A sum of squares for a Kitaev–Γ model on an infinite chain with third-neighbour bonds

Each site has a spin ½ with Pauli matrices X, Y, Z, and a string is a product of these. H is the sum of h over all shifts of the site numbers. Enclose the ground-state energy per site, e₀, for
  h = 2X₁X₂ + 2Z₁Z₄ + Y₁Z₂ + Z₁Y₂ + X₁Y₄ + Y₁X₄

Bounds are rounded outwards (lower ones down, upper ones up). Unless stated otherwise, percentages come from the rounded numbers as printed.

Giving each term its own lowest eigenvalue, e₀ ≥ −8. The aim is to write the energy as a constant plus squares A†A, whose means cannot be negative. H is unchanged by shifts. Average the ground state over them, and write ≃ between operators that then have equal means. In A†A, two strings with real coefficients leave a cross term only if they commute, and a relative factor i reverses that. Take
  A₁ = 4Z₁ + 6Z₄ − Y₂ − 3iX₁X₄ − iZ₃X₄ + 3iY₁Y₄ + 2iX₃Y₄
    A₁†A₁ = 76 + 66Z₁Z₄ − 8Z₁Y₂ + 60Y₁X₄ + 60X₁Y₄ − 12Y₂Z₄ + 12Z₃Y₄ + 24X₃X₄ + 6X₁Z₃ + 4Y₃Z₄ + 12Y₁X₃ ≃ 76 + 66Z₁Z₄ + 4Z₁Y₂ + 60Y₁X₄ + 60X₁Y₄ − 12Y₁Z₃ + 24X₁X₂ + 6X₁Z₃ + 4Y₁Z₂ + 12Y₁X₃
  A₂ = 9Z₂ + 4Z₅ + 4Y₃ + 4iX₁Y₂ + 5iY₂X₃ − 4iX₂Z₃
    A₂†A₂ = 170 + 72Z₂Z₅ + 112Z₂Y₃ + 72X₁X₂ + 122X₂X₃ + 112Y₂Z₃ + 32Y₃Z₅ + 40X₁X₃ ≃ 170 + 72Z₁Z₄ + 112Z₁Y₂ + 194X₁X₂ + 112Y₁Z₂ + 32Y₁Z₃ + 40X₁X₃
  A₃ = 6X₁ − 2Z₃ + 4Y₁ − 6X₃ + 3iX₁Z₄ − 4iY₁Z₄
    A₃†A₃ = 117 − 24X₁Z₃ − 72X₁X₃ + 72Z₁Z₄ − 16Y₁Z₃ − 48Y₁X₃
Let W = 4A₁†A₁ + 2A₂†A₂ + A₃†A₃, and compare it with the energy term by term:
operator | coefficient in W | in 240h
X₁X₂ | 4·24 + 2·194 = 484 | 480
Z₁Z₄ | 4·66 + 2·72 + 72 = 480 | 480
Y₁Z₂ | 4·4 + 2·112 = 240 | 240
Z₁Y₂ | 4·4 + 2·112 = 240 | 240
X₁Y₄ | 4·60 = 240 | 240
Y₁X₄ | 4·60 = 240 | 240
Y₁Z₃ | 4·(−12) + 2·32 − 16 = 0 | 0
X₁Z₃ | 4·6 − 24 = 0 | 0
Y₁X₃ | 4·12 − 48 = 0 | 0
X₁X₃ | 2·40 − 72 = 8 | 0
1 | 4·76 + 2·170 + 117 = 761 | 0
So 240h ≃ W − 761 − 4X₁X₂ − 8X₁X₃. As ⟨W⟩ ≥ 0 and no string's mean exceeds 1 in size, e₀ ≥ (−761 − 4 − 8)/240 = −773/240 ≥ −3.2209.

For an upper bound, take the state (unnormalized, with Z = 1 on ↑), repeated every two sites:
  (3 − 2i)|↑↑⟩ + 2|↑↓⟩ − 7|↓↑⟩ + (−3 − 2i)|↓↓⟩ on sites 1 and 4, with ⟨X₁⟩ = −54/79, ⟨Y₁⟩ = −36/79, ⟨Z₁⟩ = −45/79, ⟨X₄⟩ = 54/79, ⟨Y₄⟩ = 36/79, ⟨Z₄⟩ = 45/79, ⟨X₁Y₄⟩ = ⟨Y₁X₄⟩ = −24/79, ⟨Z₁Z₄⟩ = −27/79
A term's mean is the product of its parts' means in the blocks. The terms of h and of its shift by 1 give e₀ ≤ [2·(−54/79)·(54/79) + 2·(−27/79) + (−36/79)·(45/79) + (−45/79)·(36/79) − 24/79 − 24/79 + 2·(54/79)·(−54/79) + 2·(45/79)·(−45/79) + (36/79)·(−45/79) + (45/79)·(−36/79) + (54/79)·(−36/79) + (36/79)·(−54/79)]/2 ≤ −2.7351.

Hence −3.2209 ≤ e₀ ≤ −2.7351, a gap of 18% of the trial energy's depth below the spectrum's mean (at 0). A ring of 12 sites gives −2.802 (uncertified). Of the unrounded lower bound's slack in that ring, in shares rounded to add up, the squares in turn hold 22%, 40%, 28%, and the leftover terms 10%.